Relaxation rate of a birth–death process with stimulated and spontaneous emission

A count n = 0, 1, 2, … rises by one at rate b(n) = 3(n + 1) (stimulated and spontaneous emission) and falls by one at rate d(n) = 6n + 0.25n(n − 1) (decay + pairwise competition). Bound the generator's gap Δ, with no cut-off on n.

Bounds are rounded outwards (lower ones down, upper ones up), and the constant B in Hardy's inequality is rounded up. Percentages come from the printed bounds.

For any observable f, the differences f(n+1) − f(n) decay under a tridiagonal matrix whose row n is −d(n), a(n) = b(n) + d(n+1), −b(n+1). Constants drop out, so its lowest level is Δ. A positive trial vector with successive ratios v(n) gives Chen's Barta-type bound Δ ≥ inf κ(n), κ = a(n) − d(n)/v(n−1) − b(n+1)v(n).
With v = 1, κ = 0.5n + 3, and runs 3, 3.5, 4, 4.5, 5, 5.5, …. Its least value is at n = 0, so Δ ≥ 3.

From π(n+1)/π(n) = b(n)/d(n+1), the equilibrium π runs 0.52, 0.26, 0.12, 0.057, 0.025, 0.011, 0.0045, …, with median 0. Hardy's inequality gives Δ ≥ 1/(4B), where B is the largest product of a tail's probability and the resistance Σ1/(πb) between it and the median. From the unrounded π, the largest is 0.483 × 0.645 for n ≥ 1. So Δ ≥ 1/(4 × 0.312) ≥ 0.801.

To force κ ≥ x, take p(n) = b(n+1)v(n) from the pivots p(n) = a(n) − x − b(n)d(n)/p(n−1):
n | b | d | a | p at x = 3.7, rounded down | at 3.71, up
0 | 3 | 0 | 9 | 5.3 | 5.29
1 | 6 | 6 | 18.5 | 8.007 | 7.985
2 | 9 | 12.5 | 28.5 | 10.74 | 10.71
3 | 12 | 19.5 | 39 | 13.51 | 13.45
4 | 15 | 27 | 50 | 16.32 | 16.18
5 | 18 | 35 | 61.5 | 19.19 | 18.86
6 | 21 | 43.5 | 73.5 | 22.19 | 21.36
7 | 24 | 52.5 | 86 | 25.51 | 23.31
8 | 27 | 62 | 99 | 29.67 | 23.48
9 | 30 | 72 | 112.5 | 35.99 | 16.8
10 | 33 | 82.5 | 126.5 | – | −39.26
As p(9) ≥ b(10), continue with v = 1. Then κ(10 + j) − 3.7 ≥ 0.5j + 4.3 ≥ 0, so Δ ≥ 3.7. The pivot −39.26 shows that a finite block has a level at or below 3.71, so Δ ≤ 3.71.

The same two tests, with x optimized:
pivots kept | tail v | Δ ≥ | Δ ≤ | width over the best upper bound | seconds
2 | 1 | 3.24 | 6.10 | 77% | 0.03
4 | 1 | 3.55 | 4.34 | 21% | 0.03
6 | 1 | 3.670 | 3.87 | 5.4% | 0.03
9 | 1 | 3.7019 | 3.719 | 0.46% | 0.03
11 | 1 | 3.70394 | 3.7064 | 0.066% | 0.02
13 | 1 | 3.70420 | 3.70452 | 0.0086% | 0.02
15 | 1 | 3.70423 | 3.70428 | 0.0013% | 0.02

So 3.70423 ≤ Δ ≤ 3.70428, a width of 0.0013% of the upper bound. Hardy reaches 22% of that bound, and v = 1 reaches 81%. The test function n has ⟨b⟩/Var n ≈ 5.65/1.50, about 1.02 times that bound (uncertified).